Heat-bath dynamics of the paths of a 3-state Markov chain

A doubly infinite sequence of the letters a, b, c is a stationary Markov chain, whose transition matrix is [[3,1,1], [2,2,1], [1,3,1]]/5. At rate 1 each site is redrawn given all the others. Bound the generator's gap Δ in equilibrium.

All bounds are rounded outwards (lower ones down, upper ones up). The percentage width comes from the printed bounds, as does the percentage after “at least”, which is rounded down.

Minus the generator is H = Σhᵢ, with projectors hᵢ = 1 − (conditional average over site i). In each context, with a dot for that site, the odds of a:b:c are
9:2:1 in a·a
3:2:3 in a·b
3:1:1 in a·c
6:4:1 in b·a
2:4:3 in b·b
2:2:1 in b·c
3:6:1 in c·a
1:6:3 in c·b
1:3:1 in c·c

Path coupling gives Δ ≥ κ if a one-site difference between two copies always heals faster, by κ, than it spreads. The difference heals at rate 1, and spreads at the total variation by which it shifts a neighbour's law. When the site beyond is a, b, c, that is:
difference | left | right | worst total
a/b | 3/8, 32/99, 1/5 | 9/44, 7/36, 1/5 | 51/88
a/c | 3/20, 8/55, 1/10 | 9/20, 7/20, 2/5 | 3/5
b/c | 9/40, 8/45, 1/10 | 27/110, 7/45, 1/5 | 207/440
So κ = 1 − 3/5 = 2/5.

On 2 free sites (in parentheses) between fixed ones, the slowest blocks of H are
a(aa,ab,ac,ba,bb,bc,ca,cb,cc)a: [[660,−220,−110,−220,0,0,−110,0,0], [−990,1925,−110,0,−330,0,0,−495,0], [−990,−220,1738,0,0,−264,0,0,−264], [−990,0,0,1700,−480,−120,−110,0,0], [0,−495,0,−720,1830,−120,0,−495,0], [0,0,−792,−720,−480,2256,0,0,−264], [−990,0,0,−220,0,0,2134,−792,−132], [0,−495,0,0,−330,0,−396,1353,−132], [0,0,−792,0,0,−264,−396,−792,2244]]/1320, characteristic polynomial x(x − 1)²(x − 2)⁴(200x² − 400x + 171), eigenvalues 0, (20 − √58)/20, 1 (×2), (20 + √58)/20, 2 (×4)

A short certificate, checked exactly, is M = {h₁,h₂} + ΣᵢΣ_P aᵢ(P) Pᵢ ≥ 0, where h = ΣP, with one projector P for each context:
context | a₁, a₂ | 1 − Σa
a·a | 0.35, 0.33 | 0.32
a·b | 0.45, 0.23 | 0.32
a·c, b·b | 0.4, 0.28 | 0.32
b·a, c·b | 0.25, 0.43 | 0.32
b·c | 0.3, 0.38 | 0.32
c·a, c·c | 0.2, 0.48 | 0.32
The anticommutators have total weight 1 at distance 1, as in H², and farther terms commute and have products ≥ 0. So the translates of M add up to at most H² − 0.32H, and Δ ≥ 0.32.

The transfer matrix on a, b, c is [[3,1,1], [2,2,1], [1,3,1]]/5. From x(5x − 1)(x − 1) = 0 its top eigenvalue is 1, with left vector (9, 7, 4) and right (1, 1, 1). So P(aa) = 27/100, P(ab) = 9/100, P(ac) = 9/100, P(ba) = 7/50, P(bb) = 7/50, P(bc) = 7/100, P(ca) = 1/25, P(cb) = 3/25, P(cc) = 1/25.

Upper bounds. A test function Σₓe^(ikx)uₓ gives Δ ≤ f/S, its Dirichlet form over its variance, per site. Below, [w] is 1 where the string w occurs and 0 elsewhere. For u = [a] at k = 0, f sums probability × rate × |change|² over one direction of each move that contributes: a(b→a)a 9/250 × 3/4 × 1; a(b→a)b 9/250 × 3/8 × 1; a(b→a)c 9/500 × 3/5 × 1; a(c→a)a 9/500 × 3/4 × 1; a(c→a)b 27/500 × 3/8 × 1; a(c→a)c 9/500 × 3/5 × 1; b(b→a)a 7/125 × 6/11 × 1; b(b→a)b 7/125 × 2/9 × 1; b(b→a)c 7/250 × 2/5 × 1; b(c→a)a 7/500 × 6/11 × 1; b(c→a)b 21/500 × 2/9 × 1; b(c→a)c 7/500 × 2/5 × 1; c(b→a)a 6/125 × 3/10 × 1; c(b→a)b 6/125 × 1/10 × 1; c(b→a)c 3/125 × 1/5 × 1; c(c→a)a 1/125 × 3/10 × 1; c(c→a)b 3/125 × 1/10 × 1; c(c→a)c 1/125 × 1/5 × 1. S is the Fourier sum of the covariances at all distances, and both come from unrounded values. The best few distinct bounds from each length of string, with k the best multiple of π/2 or π/3 for each u:
u | mean | covariance at distance 0, 1, … | k | S | f | Δ ≤
[a] | 9/20 | 99/400, 27/400, 27/2000 | 0 | 333/800 | 0.203 | 0.488
[b] | 7/20 | 91/400, 7/400, 7/2000 | 0 | 217/800 | 0.203 | 0.749
[a] − [b] | 1/10 | 79/100, 17/100, 17/500 | 0 | 243/200 | 0.665 | 0.548
[a] − [c] | 1/4 | 47/80, 47/400, 47/2000 | 0 | 141/160 | 0.49703 | 0.565
[aa] | 27/100 | 0.197, 891/10000, 243/10000 | 0 | 0.4361 | 0.2723 | 0.625
[bb] | 7/50 | 301/2500, 91/2500, 7/2500 | 0 | 1001/5000 | 0.223 | 1.12
[aaa] | 81/500 | 0.136, 0.0710, 0.0321 | 0 | 0.364 | 0.282 | 0.775
[baa] | 21/250 | 0.0769, −441/62500, −441/62500 | π/3 | 0.08342 | 0.1056 | 1.27
Optimizing u on 2, 3, 4, 5 sites (6, 18, 54, 162 parameters, 0.2 s) gives Δ ≤ 0.4874, 0.48574, 0.48568, 0.485676 at k = 0.

Lower bounds. Let εₘ be the least nonzero level of m consecutive terms with the worst fixed boundary. Terms more than 1 apart commute, so their products are ≥ 0, and ‖h‖ ≤ 1. Squaring the block and adding its translates, as Knabe did, then gives Δ ≥ (mεₘ − 1)/(m − 1). Gosset and Mozgunov's weights j(m + 1 − j) on the terms give (35/32)(ε₅ − 1/7) at m = 5. More flexibly, a semidefinite program makes Σᵢⱼhᵢhⱼ/(m − |i − j|) − γΣhᵢ/m + Y⊗1 − 1⊗Y ≥ 0 on the block, where Y acts on the excited states of m − 1 terms, within each class of strings that they connect. Over all translates Y cancels and only distant products are missing, so H² ≥ γH and Δ ≥ γ.
m | largest matrix | εₘ ≥ | that boundary | Knabe | Gosset–Mozgunov | unknowns in Y | γ | seconds
2 | 9 | 0.6192 | a…a | 0.2384 | 0.2384 | 27 | 0.467 | 0.06
3 | 27 | 0.5564 | a…a | 0.3346 | 0.356 | 324 | 0.48471 | 0.2
4 | 81 | 0.5299 | a…a | 0.3732 | 0.392 | 3159 | 0.485575 | 9.6
5 | 243 | 0.5162 | a…a | 0.395 | 0.408 | – | not run | 0.3

What mattered at m = 3. Each version of that inequality is limited by a worst block state (uncertified), whose products at distance 0, 1, … add up to about the best γ, in units of its energy. With Y = 0 it has 26, 50, 24% of its energy on successive terms, whereas Y forces equal shares.
version | % of its energy in the leading contexts | products by distance | γ
Y = 0 | a·a: 39, a·b: 21, b·a: 16, c·a: 10, the rest: 14 | 1.000, −0.666, 0.002 | 0.336
no products beyond distance 1 | a·a: 28, a·b: 18, b·a: 17, a·c: 10, the rest: 27 | 1.000, −0.530 | 0.469
full | a·a: 23, b·a: 18, a·b: 17, a·c: 11, the rest: 31 | 1.000, −0.520, 0.004 | 0.48471

So 0.485575 ≤ Δ ≤ 0.485676, a width of 0.021% of the upper bound. The level ε₅ exceeds Δ by at least 6.2%.